Squares of differential operators for a position-dependent mass

(a) On the line, with p = −i d/dx, let H = 4px²p + p² + 6x⁴ − x². Enclose E₀, the infimum of ⟨H⟩.
(b) As in (a), with H = 4px²p + p² + 6x⁴ − 2x².
(c) As in (a), with H = 4px²p + p² + 6x⁴ − 6x².

Bounds are rounded outwards (lower ones down, upper ones up). Gaps and percentages come from the rounded numbers as printed.

(a) H is real, so take ψ real. Products are reduced by parts: ∫fψψ′ = −½∫f′ψ².

The squares
  6‖x²ψ − (1/3)ψ‖² = ⟨6x⁴ − 4x² + 2/3⟩
  4‖xψ′‖² = ⟨4px²p⟩
  ‖ψ′ + (5/3)xψ‖² = ⟨p² + (25/9)x² − 5/3⟩
  (2/9)‖xψ‖² = ⟨(2/9)x²⟩
add up to ⟨H − 1⟩, so E₀ ≥ 1.

Mixing xψ′ into the squares does better:
  6‖x²ψ + (13/16)xψ′ + (1/4)ψ‖² = ⟨(507/128)px²p + 6x⁴ − (93/8)x² − 27/32⟩
  (5/128)‖xψ′ + (4/5)ψ‖² = ⟨(5/128)px²p − 1/160⟩
  ‖ψ′ + (13/4)xψ‖² = ⟨p² + (169/16)x² − 13/4⟩
  (1/16)‖xψ‖² = ⟨(1/16)x²⟩
These add up to ⟨H − 41/10⟩, so E₀ ≥ 41/10 = 4.1.

The state e^(−3x²/2) has ⟨px²p⟩ = 3/4, ⟨p²⟩ = 3/2, ⟨x⁴⟩ = 1/12 and ⟨x²⟩ = 1/6, so E₀ ≤ 3 + 3/2 + 1/2 − 1/6 = 29/6 < 4.84.

So 4.10 ≤ E₀ ≤ 4.84, a gap of 29% of the height above the least value of H's Weyl symbol (2.59). Numerically (uncertified) E₀ ≈ 4.548. On the same scale the lower bounds 1.00 and 4.10 miss it by 137% and 17%, and the upper by 11%.

(b) The squares
  6‖x²ψ − (1/3)ψ‖² = ⟨6x⁴ − 4x² + 2/3⟩
  4‖xψ′‖² = ⟨4px²p⟩
  ‖ψ′ + (7/5)xψ‖² = ⟨p² + (49/25)x² − 7/5⟩
  (1/25)‖xψ‖² = ⟨(1/25)x²⟩
add up to ⟨H − 11/15⟩, so E₀ ≥ 11/15 > 0.73.

Mixing xψ′ into the squares does better:
  6‖x²ψ + (13/16)xψ′ + (11/48)ψ‖² = ⟨(507/128)px²p + 6x⁴ − (95/8)x² − 77/96⟩
  (5/128)‖xψ′ + (1/5)ψ‖² = ⟨(5/128)px²p − 1/160⟩
  ‖ψ′ + (25/8)xψ‖² = ⟨p² + (625/64)x² − 25/8⟩
  (7/64)‖xψ‖² = ⟨(7/64)x²⟩
These add up to ⟨H − 59/15⟩, so E₀ ≥ 59/15 > 3.93.

The state e^(−x²) has ⟨px²p⟩ = 3/4, ⟨p²⟩ = 1, ⟨x⁴⟩ = 3/16 and ⟨x²⟩ = 1/4, so E₀ ≤ 3 + 1 + 9/8 − 1/2 = 37/8 < 4.63.

So 3.93 ≤ E₀ ≤ 4.63, a gap of 28% of the height above the least value of H's Weyl symbol (2.52). Numerically (uncertified) E₀ ≈ 4.355. On the same scale the lower bounds 0.73 and 3.93 miss it by 144% and 17%, and the upper by 11%.

(c) The squares
  6‖x²ψ − (7/12)ψ‖² = ⟨6x⁴ − 7x² + 49/24⟩
  4‖xψ′‖² = ⟨4px²p⟩
  ‖ψ′ + xψ‖² = ⟨p² + x² − 1⟩
add up to ⟨H + 25/24⟩, so E₀ ≥ −25/24 > −1.05.

Mixing xψ′ into the squares does better:
  6‖x²ψ + (4/5)xψ′ + (13/60)ψ‖² = ⟨(96/25)px²p + 6x⁴ − (59/5)x² − 91/120⟩
  (4/25)‖xψ′ + (3/8)ψ‖² = ⟨(4/25)px²p − 3/80⟩
  ‖ψ′ + (12/5)xψ‖² = ⟨p² + (144/25)x² − 12/5⟩
  (1/25)‖xψ‖² = ⟨(1/25)x²⟩
These add up to ⟨H − 767/240⟩, so E₀ ≥ 767/240 > 3.19.

The state e^(−x²) has ⟨px²p⟩ = 3/4, ⟨p²⟩ = 1, ⟨x⁴⟩ = 3/16 and ⟨x²⟩ = 1/4, so E₀ ≤ 3 + 1 + 9/8 − 3/2 = 29/8 < 3.63.

So 3.19 ≤ E₀ ≤ 3.63, a gap of 15% of the height above the least value of H's Weyl symbol (2.98). Numerically (uncertified) E₀ ≈ 3.480. On the same scale the lower bounds −1.05 and 3.19 miss it by 152% and 9.7%, and the upper by 5.0%.